Two-photon Rabi model with a Kerr term: lowest level of a sector

A doublet (σz = ±1, σ₊ = σ₋† = |↑⟩⟨↓|) couples to an untruncated oscillator a. In units of a's quantum,
H = a†a + 1.5σz + 0.1a†²a² + 0.1(a² + a†²)(σ₊ + σ₋).
Enclose the lowest energy E among the states that H connects to |1,↓⟩ (one quantum).

Bounds and percentage ranges are rounded outwards (lower ends down, upper ends up). Gaps, misses and percentage errors come from the printed numbers.

a²σ₊ annihilates |1,↓⟩, and a†²σ₊ and a†²σ₋ alternately generate |1,↓⟩, |3,↑⟩, |5,↓⟩, |7,↑⟩, |9,↓⟩, …. In this chain d(n) = ⟨n|H|n⟩ and β(n) = ⟨n−1|H|n⟩², counting sites from 0.
|4j+1,↓⟩: d(2j) = (4j+1) − 1.5 + 0.1(4j+1)(4j) = 1.6j² + 4.4j − 0.5, β(2j) = 0.01(4j+1)(4j).
|4j+3,↑⟩: d(2j+1) = (4j+3) + 1.5 + 0.1(4j+3)(4j+2) = 1.6j² + 6j + 5.1, β(2j+1) = 0.01(4j+3)(4j+2).
Thus d = −0.5, 5.1, 5.5, 12.7, 14.7, 23.5, 27.1, 37.5, … and β = 0, 0.06, 0.2, 0.42, 0.72, 1.1, 1.56, 2.1, ….

For any weight q > 0, a link can lower the energy by at most qψ(n)² + (β/q)ψ(n−1)², by a completed square. So H ≥ diag R, with R(n) = d(n) − q(n) − β(n+1)/q(n+1) and q(0) = 0. The weights q(2j) = 4j+1 and q(2j+1) = 1.6(4j+3) give, for n ≥ 1,
R(2j) = 1.6j² + 4.4j − 0.5 − (4j+1) − 0.00625(4j+2) = 1.6j² + 0.375j − 1.5125,
R(2j+1) = 1.6j² + 6j + 5.1 − 1.6(4j+3) − 0.01(4j+4) = 1.6j² − 0.44j + 0.26.
So R = −0.5125, 0.26, 0.4625, 1.42, 5.6375, … and E ≥ R(0) = −0.5125.

Now keep sites 0 to 3 exact. For the tail, q(2j) = 4j+1 and q(2j+1) = 4j+3 give, for n ≥ 1,
R(2j) = 1.6j² + 4.4j − 0.5 − (4j+1) − 0.01(4j+2) = 1.6j² + 0.36j − 1.52,
R(2j+1) = 1.6j² + 6j + 5.1 − (4j+3) − 0.01(4j+4) = 1.6j² + 1.96j + 2.06.
Beyond site 3, R(n) ≥ R(4) = 5.6 ≥ x = −0.5109, so there the pivots of H − x, eliminated inwards by p(n) = d(n) − x − β(n+1)/p(n+1), are at least q(n). From q(4) = 9, rounding down:
p(3): 13.2109 − 0.72/9 → 13.1309
p(2): 6.0109 − 0.42/13.1309 → 5.9789
p(1): 5.6109 − 0.2/5.9789 → 5.5774
p(0): 0.0109 − 0.06/5.5774 → 0.0001
All are positive, so E ≥ −0.5109. The state ψ = (50, −2) has Σψ² = 2504 and Σdψ² = −1250 + 20.4 = −1229.6, and the links subtract 2(100√0.06) ≥ 48.98, so ⟨H⟩ ≤ (−1229.6 − 48.98)/2504 ≤ −0.5106.

The coupling lowers the level by S = d(0) − E ≈ 0.0108. Each row is a separate certificate, whose pivots keep more digits than the worked ones.
last site kept | lower (pivots) | upper (chain cut there) | gap/S | time
1 | −0.510771 | −0.510693 | 0.0072 | 3 ms
2 | −0.51075819 | −0.51075753 | 6.1e-5 | 3 ms
3 | −0.5107578817 | −0.5107578795 | 2.0e-7 | 3 ms

The bound −0.5125 misses by 16% of S, of which 86% is ⟨R⟩ − R(0) and 14% the dropped squares. Uncertified, ⟨a†a⟩ ≈ 1.00 and ⟨σz⟩ ≈ −0.996.

Second-order perturbation theory about site 0 gives −0.5 − 0.06/5.6 ≈ −0.510714286, which is too high by 0.40% of S. Fourth order adds (0.06/5.6²)(0.06/5.6 − 0.2/6) ≈ −0.000043276, and the sum, −0.510757562, is too high by 0.0029% to 0.0030% of S. Without the odd links (rotating-wave approximation) the lowest level is the unpaired |1,↓⟩, at −0.5, which is too high by 100% of S.

With the couplings scaled by λ, new round weights, and the miss and S taken from each row's upper bound:
λ | bound from the least R | E | its miss/S
0.25 | −0.501000 | [−0.500670, −0.500669] | 49%
0.5 | −0.50400 | [−0.50269, −0.50268] | 49%
1.5 | −0.53000 | [−0.52433, −0.52432] | 23%
2 | −0.55000 | [−0.54358, −0.54357] | 15%
3 | −0.6125 | [−0.6002, −0.6001] | 12%